Barta's bound for the XY model on a closed ladder of 6 rungs with crossed diagonals

For 12 spins 1/2, H = Σ (−SᵢˣSⱼˣ − SᵢʸSⱼʸ) over 30 bonds: the path 1–2–…–12, 1–6, 1–7, 1–8, 1–12, 2–7, 2–8, 2–9, 3–8, 3–9, 3–10, 4–9, 4–10, 4–11, 5–10, 5–11, 5–12, 6–11, 6–12, 7–12. Bound the lowest energy E with total Sᶻ = 0, and the step from E to the lowest energy with Sᶻ = 1.

Bounds are rounded outwards (lower ones down, upper ones up) unless marked “about”. Errors and the step's range come from the printed bounds.

Every exchange element is −1/2, though the graph has odd loops, so E ≥ min Hψ/ψ for any ψ > 0 on the 924 configurations with 6 spins down. If a counts antiparallel bonds, ψ = 1 has Hψ/ψ = −0.5a. As a is at most 24 and averages 30×2×6×6/(12×11) = 180/11, −12 ≤ E ≤ −8.181.

Take ψ = tᵃ with t = 1.07. Exchanging an antiparallel bond's spins adds −½t^(the change in a) to the diagonal energy. The worst configuration at each a:
a | configurations | down spins of the worst | Hψ/ψ
24 | 2 | {1,3,5,7,9,11} | −½(24t⁻⁴) ≥ −9.155
20 | 48 | {1,3,4,5,7,9} | −½(t⁴ + 2 + 12t⁻² + 5t⁻⁴) ≥ −8.804
18 | 352 | {1…6} | −½(18) ≥ −9.000
16 | 348 | {1,2,4,5,7,8} | −½(8t² + 4 + 4t⁻²) ≥ −8.327
14 | 96 | {1,2,3,5,7,8} | −½(2t⁴ + 6t² + 2 + 2t⁻² + 2t⁻⁴) ≥ −7.382
12 | 48 | {1,2,3,4,7,8} | −½(5t⁴ + 4t² + 2 + t⁻⁴) ≥ −6.949
10 | 24 | {1,2,3,6,7,8} | −½(8t⁴ + 2) ≥ −6.244
8 | 6 | {1,2,3,7,8,9} | −½(8t⁴) ≥ −5.244
So E ≥ −9.155.

For comparison, a star of d bonds with Sᶻ = m has its lowest level at −Δ/4 − ½√((d+1)²/4 + (Δ² − 1)m²) if |m| ≤ (d − 1)/2, where Δ = 0 is the zz coupling. Its polarized states, at Δd/4, lie higher. H is half the sum of the stars of 5 bonds around every site, with the minima −6/4, so E ≥ ½(−12×1.5) = −9.

The eigenvector certifies −8.49930 ≤ E ≤ −8.49929. Barta's and Rayleigh's bounds, each optimized, with parameters counted after symmetry and errors relative to that upper end:
  tᵃ (1 parameter): −9.001 (5.9%) and −8.466 (0.39%)
  a factor per bond (2 parameters): −9.001 (5.9%) and −8.479 (0.24%)
  + pairs at distance 2 (3 parameters): −8.589 (1.1%) and −8.49902 (0.0032%)
  + all pairs (3 parameters): −8.589 (1.1%) and −8.49902 (0.0032%)
Rayleigh's best t is about 1.131, and at its unrounded value Barta's bound is about −9.001.

With 5 spins down, such functions give [−8.29, −8.2552]. So by them alone the step lies between −8.29 + 8.49902 = 0.20902 and −8.2552 + 8.589 = 0.3338. That sector's eigenvector certifies [−8.25533, −8.25532], and the two eigenvectors narrow the difference to [0.24396, 0.24398].